The hyperfine ground state of a trapped electron with 48 nuclei

A spin 1/2, S₁, has H = Σ A S₁·I (model values, MHz) with 6 × ¹⁹F (I = 1/2, A = 30), 6 × ³⁹K (I = 3/2, A = 24), 8 × ³⁵Cl (I = 3/2, A = 10), 8 × ³⁵Cl (I = 3/2, A = 6), 8 × ¹⁹F (I = 1/2, A = 4) and 12 × ³⁹K (I = 3/2, A = 3). Bound the lowest energy E₀.

Bounds are rounded outwards (lower ones down, upper ones up), term by term in the sums for δ. Errors come from the printed bounds.

E₀ is at least the sum of the minima of H's parts, and for spins a ≤ b a dot product lies between −a(b+1) and ab. Nucleus by nucleus, E₀ ≥ −6×30×(1/2)×(1/2 + 1) − 6×24×(1/2)×(3/2 + 1) − 8×10×(1/2)×(3/2 + 1) − 8×6×(1/2)×(3/2 + 1) − 8×4×(1/2)×(1/2 + 1) − 12×3×(1/2)×(3/2 + 1) = −544.

Call the groups' total spins S₂ to S₇. A star of bonds has no sign problem, so by Perron–Frobenius the ground state has each at its largest size, K = 6×1/2 = 3 for S₂, 6×3/2 = 9 for S₃, 8×3/2 = 12 for S₄, 8×3/2 = 12 for S₅, 8×1/2 = 4 for S₆ and 12×3/2 = 18 for S₇. Lieb–Mattis gives its total spin, S = |3 + 9 + 12 + 12 + 4 + 18 − 1/2| = 115/2. The collinear state gives E₀ ≤ −(1/2)×(30×3 + 24×9 + 10×12 + 6×12 + 4×4 + 3×18) = −284, and group by group E₀ ≥ −30×(1/2)×(3 + 1) − 24×(1/2)×(9 + 1) − 10×(1/2)×(12 + 1) − 6×(1/2)×(12 + 1) − 4×(1/2)×(4 + 1) − 3×(1/2)×(18 + 1) = −322.5.

Slice the couplings into nested layers, each with one coupling to a sum of spins S(…):
  6 S₁·S₂ ≥ −6×(1/2)×(3 + 1) = −12
  14 S₁·S(2,3) ≥ −14×(1/2)×(12 + 1) = −91
  4 S₁·S(2,3,4) ≥ −4×(1/2)×(24 + 1) = −50
  2 S₁·S(2,3,4,5) ≥ −2×(1/2)×(36 + 1) = −37
  S₁·S(2…6) ≥ −1×(1/2)×(40 + 1) = −20.5
  3 S₁·S(2…7) ≥ −3×(1/2)×(58 + 1) = −88.5
So E₀ ≥ −299.

For spin 1/2 and A > 0 the ground state has every group up and the central spin down, mixed with single flip-flops. Its energy is −ΣAK/2 − δ, where the secular equation reads δ = Σ A²K/(2ΣAK + 2δ − A). Here 2ΣAK = 1136 and A²K = 30²×3 = 2700, 24²×9 = 5184, 10²×12 = 1200, 6²×12 = 432, 4²×4 = 64, 3²×18 = 162. The right side falls with δ, so upper and lower bounds alternate, starting from half the largest A:
  δ ≤ 15 gives δ ≥ 2700/1136 + 5184/1142 + 1200/1156 + 432/1160 + 64/1162 + 162/1163 ≥ 2.376 + 4.539 + 1.038 + 0.372 + 0.055 + 0.139 = 8.519
  δ ≥ 8.519 gives δ ≤ 2700/1123.038 + 5184/1129.038 + 1200/1143.038 + 432/1147.038 + 64/1149.038 + 162/1150.038 ≤ 2.405 + 4.592 + 1.05 + 0.377 + 0.056 + 0.141 = 8.621
  δ ≤ 8.621 gives δ ≥ 2700/1123.242 + 5184/1129.242 + 1200/1143.242 + 432/1147.242 + 64/1149.242 + 162/1150.242 ≥ 2.4037 + 4.5906 + 1.0496 + 0.3765 + 0.0556 + 0.1408 = 8.6168
  δ ≥ 8.6168 gives δ ≤ 2700/1123.2336 + 5184/1129.2336 + 1200/1143.2336 + 432/1147.2336 + 64/1149.2336 + 162/1150.2336 ≤ 2.4038 + 4.5908 + 1.0497 + 0.3766 + 0.0557 + 0.1409 = 8.6175
So E₀ ≥ −(1136/4 + 8.6175) = −292.6175, and E₀ ≤ −292.6168.

From above, couple spins of sizes a and b to c (a ⊗ b → c), step by step. In a coupled state Sᵢ acts as gᵢS(X) (projection theorem), with g = 1 at first. Joining X to Y adds the energy G times the product S(X)·S(Y), where G = Σ A gᵢgⱼ over the bonds between them:
  Align S(2,3,4) to 24: g = 1/8 for spin 3, 3/8 for spin 9 and 1/2 for spin 12.
  Align S(5,6,7) to 34: g = 2/17 for spin 4, 6/17 for spin 12 and 9/17 for spin 18.
  S₁ with S(2,3,4), 1/2 ⊗ 24 → 47/2: product (575.75 − 0.75 − 600)/2 = −12.5, G = 30×(1/8) + 24×(3/8) + 10×(1/2) = 17.75, energy −221.875; g scales by (0.75 − 12.5)/575.75 = −1/49 and 50/49.
  S(1,2,3,4) with S(5,6,7), 47/2 ⊗ 34 → 115/2: product (3363.75 − 575.75 − 1190)/2 = 799, G = 6×(−1/49)×(6/17) + 4×(−1/49)×(2/17) + 3×(−1/49)×(9/17) = −71/833, energy −3337/49.
So E₀ ≤ −221.875 − 3337/49 < −289.97, with S = 115/2.

Diagonalizing 7 states certifies −292.6173 ≤ E₀ ≤ −292.6172 MHz. Measured from the upper end, and relative to the 8.6172 that it gains below the collinear state, the errors are 2917% for nuclei, 347% for groups, 74% for layers, <0.01% for δ's lower bound on E₀ and 31% for the coupled state. At total Sᶻ = 115/2, ⟨Sᶻ⟩ ≈ −0.485 for S₁, 2.996 for S₂, 8.992 for S₃, 11.998 for S₄, 11.999 for S₅, 4.000 for S₆ and 18.000 for S₇.